Weighted clusters for the spin-1/2 Heisenberg model on the bilayer honeycomb lattice, J = (0.5, 1)

Spins 1/2 sit on the infinite bilayer honeycomb lattice. Its 2D cell has four sites (A1 to A4), and A2(−1,0) is A2 shifted by (−1,0) cells. Each cell's eight bonds form two symmetry classes:
class 1, J₁ = 0.5: A1–A2, A1–A2(−1,0), A1–A2(0,−1), A3–A4, A3–A4(1,0), A3–A4(0,1) (in a layer, making separate nets)
class 2, J₂ = 1: A1–A4, A2–A3 (rungs, making dimers)
H = Σ J Sᵢ·Sⱼ counts each bond once, with ħ = 1. Bound the ground-state energy per site, e.

Bounds are rounded outwards (lower ones down, upper ones up). Unless stated otherwise, gaps and percentages come from the printed numbers.

Let c₁, c₂ be the means of ⟨S·S⟩ over each class. Then e = 0.75 c₁ + 0.5 c₂. Adding angular momenta shows c₁ + c₂ ≥ −1 on a two-arm star (A1, A2, A4) and 2c₁ + c₂ ≥ −5/4 on a three-arm star (A1, A2, A4, A2(−1,0)). Multiplying by 0.25 and 0.25 and summing gives e ≥ −0.5625.

Any state bounds e from above. These repeat a unit along the given cell vectors, perhaps with commuting or disjoint gates on top, so that interval arithmetic can evaluate them on the infinite lattice.
optimized unit | repeated by | e ≤
four unentangled spins | (1,0) (0,1) | −0.3125 + 10⁻⁶
four spins with 8 commuting gates exp(−iθSᶻSᶻ), one a bond, in local axes | (1,0) (0,1) | −0.4211
one 12-site cluster | (1,1) (1,−2) | −0.4323
one 12-site cluster joined by three 4-site gates | (1,1) (1,−2) | −0.4491

For Anderson's cluster bound, spread one cell's total couplings, 3 for c₁ and 2 for c₂, over the matching terms in a cluster, to make an operator W. Averaged over its symmetry copies, ⟨W⟩ = 4e in the ground state, so e ≥ λ/4 for its lowest eigenvalue λ. The weights can be tuned, and other terms added with weights that cancel over equivalent places, since neither changes that average. These are six of 44 clusters tried with tuned weights, each the best trade-off of bound and simplicity in its size range, except V, picked as a weaker contrast:
I, A1 with its four neighbours: A1, A4, A2, A2(−1,0), A2(0,−1)
II, a class-2 bond with its six neighbours: A1, A4, A2, A3, A2(−1,0), A2(0,−1), A3(−1,0), A3(0,−1)
III, a square with six of its eight neighbours: A1, A2, A3, A4, A1(1,0), A1(0,1), A4(1,0), A4(0,1), A2(−1,0), A2(0,−1)
IV, A1 with its four neighbours and seven further sites: A1, A2, A4, A2(−1,0), A2(0,−1), A3, A3(−1,0), A3(0,−1), A1(1,−1), A1(−1,1), A1(−1,0), A1(0,−1)
V, a class-1 hexagon with six of its twelve neighbours: A1, A2, A1(1,0), A2(1,−1), A1(1,−1), A2(0,−1), A3, A4, A3(0,−1), A4(1,0), A3(1,−1), A4(1,−1)
VI, a class-2 bond with its six neighbours and eight further sites: A1, A4, A2, A3, A2(−1,0), A2(0,−1), A3(−1,0), A3(0,−1), A1(1,−1), A1(−1,1), A4(1,−1), A4(−1,1), A1(−1,0), A1(0,−1), A4(−1,0), A4(0,−1)

The table has certified lower bounds on e, with the number of free weights in brackets. The gap is from a row's best bound to the best trial state's energy, relative to that energy's magnitude, 0.4491.
cluster | sites | bonds by class | equal weights | tuned weights | added pair terms | added four-site terms | gap | seconds
I | 5 | 3+1 | −0.4937 | none free | none free | none free | 9.9% | <0.1
II | 8 | 6+4 | −0.5260 | −0.4881 (1) | none free | none free | 8.7% | 0.3
III | 10 | 8+4 | −0.5022 | −0.4767 (6) | −0.4709 (18) | −0.4709 (176) | 4.9% | 2
IV | 12 | 10+4 | −0.4876 | −0.4724 (7) | −0.4638 (27) | not run | 3.3% | 1
V | 12 | 12+6 | −0.4985 | none free | none free | none free | 11% | 0.1
VI | 16 | 14+8 | −0.5067 | −0.4688 (7) | −0.4628 (24) | not run | 3.1% | 28
On VI, tuned weights close 66% of the gap from −0.5067 and added pair terms 10%. The 10 sites of III beat the 12 of V by 0.0276.

Number the sites of IV from 1 to 12. Each row's terms share its weight evenly.
for | terms | equal weight | mean in a ground state of that W | tuned weight
c₁ | 1–2 | 0.3 | −0.264 | 0.35
c₁ | 1–4, 1–5 | 0.6 | −0.240 | 1.13
c₁ | 3–6 | 0.3 | −0.254 | 0.24
c₁ | 3–7, 3–8 | 0.6 | −0.289 | 0.52
c₁ | 4–10, 5–9 | 0.6 | −0.326 | 0.38
c₁ | 4–11, 5–12 | 0.6 | −0.326 | 0.38
c₂ | 1–3 | 0.5 | −0.505 | 1.08
c₂ | 2–6 | 0.5 | −0.660 | 0.08
c₂ | 4–7, 5–8 | 1 | −0.504 | 0.84
Equal weights let c₂ be −0.660 on 2–6 but −0.504 on the equivalent 4–7. Tuning gives these two terms the weights 0.080 and 0.42, and both means become −0.548 in a mixture of the tuned W's lowest states. For total Sᶻ = 0, 1, 2, 3, 4, W's lowest levels are −1.8895, −1.8895, −1.8895, −1.7456, −1.2150, and no other sector goes below the least of them. With these rounded weights, interval Cholesky factorization proves W ≥ −1.8896, so e ≥ −0.4724.

That optimum still tells apart operators that the lattice makes equivalent. Added terms equalize the sets (a), (b) and (c) in turn, each the best of up to four tried, using nine of the 20 further free weights.
set | added terms | mean just before its turn | weight
(a) | S·S on 1–9, 1–10 | 0.136 | −0.19
(a) | S·S on 1–11, 1–12 | 0.136 | −0.273
(a) | S·S on 2–4, 2–5 | 0.171 | 0.031
(a) | S·S on 4–5 | 0.140 | −0.247
(a) | S·S on 6–7, 6–8 | 0.177 | 0.192
(a) | S·S on 7–8 | 0.159 | 0.301
(a) | S·S on 9–12, 10–11 | 0.250 | 0.162
(a) | S·S on 11–12 | 0.235 | 0.024
(b) | S·S on 2–11, 2–12 | −0.217 | −0.076
(b) | S·S on 4–9, 5–10 | −0.164 | 0.076
(c) | S·S on 2–9, 2–10 | −0.232 | −0.069
(c) | S·S on 4–12, 5–11 | −0.156 | 0.069
The nine earlier weights are now 0.32, 1.045, 0.289, 0.578, 0.392, 0.376, 1.222, −0.025, 0.803. With this rounding, W ≥ −1.8586, so e ≥ −0.4647, a gain of 0.0077. With unrounded weights, the three steps bring 83.2%, 6.4% and 10.4% of the gain. The table's −0.4638 comes from a separate certificate, with all 27 free weights tuned to seven decimals.

The best lower bound is the table's entry for VI with added pair terms, whose certificate isn't printed. So −0.4628 ≤ e ≤ −0.4491, which is 0.1366 to 0.1503 below the unentangled state's −0.3125. Quantum Monte Carlo on 896 sites at temperature 1/40 gives an uncertified −0.4546 ± 0.0001, 60% of the way from the lower bound to the upper.
uncertified mean | optimum of cluster VI | best trial state | difference × coefficient in e
c₁ | −0.2443 | −0.1994 | 0.0337
c₂ | −0.5590 | −0.5992 | −0.0201
The last column adds up to 0.0136, which differs from cluster VI's gap of 0.0137 owing to rounding.

Retuning cluster IV, without added terms, at other values of J₁ gives these bounds, beside its uncertified means:
J₁ | e ≥ | c₁ | c₂
−0.1 | −0.3779 | 0.04 | −0.74
0.1 | −0.3782 | −0.04 | −0.74
0.3 | −0.4078 | −0.16 | −0.67
0.7 | −0.5614 | −0.32 | −0.45
0.9 | −0.6624 | −0.35 | −0.38
1.3 | −0.8804 | −0.37 | −0.31
Used as a trial state at another J₁, the original ground state has energy e + (1.5 c₁)(J₁ − 0.5), which can't be below that row's bound. Since e ≤ −0.4491, J₁ = 0.9 gives c₁ ≥ (−0.6624 + 0.4491)/0.6 ≥ −0.356 and J₁ = 0.3 gives c₁ ≤ (−0.4078 + 0.4491)/(−0.3) ≤ −0.137.